Closed-walk bounds for the Γ-matrix Kitaev model on the simplex-decorated square lattice, K = (1, 1, 1)

Spins 3/2, each with five anticommuting Hermitian matrices Γ that square to 1, sit on the infinite square lattice with every site replaced by a fully connected group of sites, one for each of its bonds. Its 2D cell has four sites (A1 to A4), and A2(0,−1) is A2 shifted by (0,−1) cells. Each cell's eight bonds form three symmetry classes:
class 1, K₁ = 1: A1–A3, A1–A4, A2–A3, A2–A4 (making squares)
class 2, K₂ = 1: A1–A2, A3–A4 (making dimers)
class 3, K₃ = 1: A1–A2(0,−1), A3–A4(1,0) (making dimers)
A site uses a different Γ for each of its bonds in H = Σ K ΓᵢΓⱼ. Bound the ground-state energy per site, e, without assuming a flux sector.

Bounds are rounded outwards (lower ones down, upper ones up), and any percentage after “over” down. Gaps come from the printed bounds.

Kitaev's mapping turns H into free Majorana fermions with conserved bond signs uᵢⱼ = −uⱼᵢ = ±1. For the best signs, e = −⟨|ε|⟩/2, averaged over the eigenvalues ε of Mᵢⱼ = iKuᵢⱼ. Row sums show |ε| ≤ 4. The moments μₙ = ⟨εⁿ⟩ count closed walks, and odd loops cancel against their reverses. Let w₁, w₂, w₃ be the mean product of iu around these loops, from −1 (π flux) to 1:
w₁: A1–A2–A4–A3, two squares a cell
w₂: A1–A3–A2–A4, one square a cell
w₃: A1–A3–A4(1,0)–A1(1,0)–A2(1,−1)–A4(1,−1)–A3(0,−1)–A2(0,−1), one octagon a cell
With ΣK² = 4 at A1,
  μ₂ = 4
  μ₄ = 28 + 4w₁ + 2w₂
  μ₆ = 226 + 60w₁ + 30w₂
  μ₈ = 1954 + 712w₁ + 356w₂ + 4w₃

Cauchy–Schwarz gives e ≥ −√μ₂/2 ≥ −1.0000. An even polynomial that touches t = |ε| from above at 3/2 and 5/2 uses more:
  17775 + 15244t² − 1328t⁴ + 64t⁶ − 30720t = (2t − 3)²(2t − 5)²(79 + 32t + 4t²) ≥ 0.
Averaging gives 30720⟨|ε|⟩ ≤ 56031 − 1472w₁ − 736w₂, which is at most 58239, at w₁ = −1 and w₂ = −1. So e ≥ −19413/20480 > −0.9480.

For a trial sector, take u = 1 along each bond as listed, but −1 on A1–A4 and A1–A2, repeated in every cell. Then w₁ = −1, w₂ = −1 and w₃ = −1, and this sector has μ₄ = 22 and μ₆ = 136. Hölder's inequality gives e ≤ −√(μ₂³/μ₄)/2 ≤ −0.8528, and polynomials under |ε| of degree 8, 12 and 60 give −0.9209, −0.9364 and −0.9415. An uncertified band sum is −0.9416.

Any even polynomial above |ε| on [0, 4] bounds e from below once every loop is given its worst flux. A linear program picks one of each degree, and Sturm's theorem checks it. An entry keeps the bound of an earlier polynomial, of the same or a lower degree, where that is higher. The last two columns describe the uncertified optimum, and like the gap they use the loop relations.
degree | loop types | e ≥ | with loop relations | relative gap to −0.9415 | touches at t | w₁, w₂, w₃
2 | 0 | −1.0000 | −1.0000 | 6.2% | 2.0 | –
4 | 2 | −0.9780 | −0.9780 | 3.9% | 1.9, 4.0 | −1, −1
6 | 2 | −0.9462 | −0.9462 | 0.50% | 1.2, 2.5 | −1, −1
8 | 3 | −0.9451 | −0.9451 | 0.38% | 1.2, 2.5, 4.0 | −1, −1, −1
10 | 14 | −0.9448 | −0.9423 | 0.085% | 1.1, 2.0, 2.6 | −1, −1, −1
12 | 40 | −0.9448 | −0.9422 | 0.074% | 1.0, 2.0, 2.6, 4.0 | −1, −1, −1
14 | 107 | −0.9448 | −0.9418 | 0.032% | 1.0, 1.7, 2.3, 2.7 | −1, −1, −1.00
The 2884 loop relations at degree 14 are among the linear inequalities that follow when two loops' signs fix that of a third.

The best lower bound is the table's entry for degree 14 with loop relations, from a separate polynomial that isn't printed. So −0.9418 ≤ e ≤ −0.9415. At degree 14 with the loop relations, w₁ ≥ −0.98 would force e ≥ −0.9412, so over 99% of those squares have π flux; and w₂ ≥ −0.98 would force e ≥ −0.9411, so over 99% of those squares have π flux; and w₃ ≥ −0.73 would force e ≥ −0.9414, so over 86% of those octagons have π flux.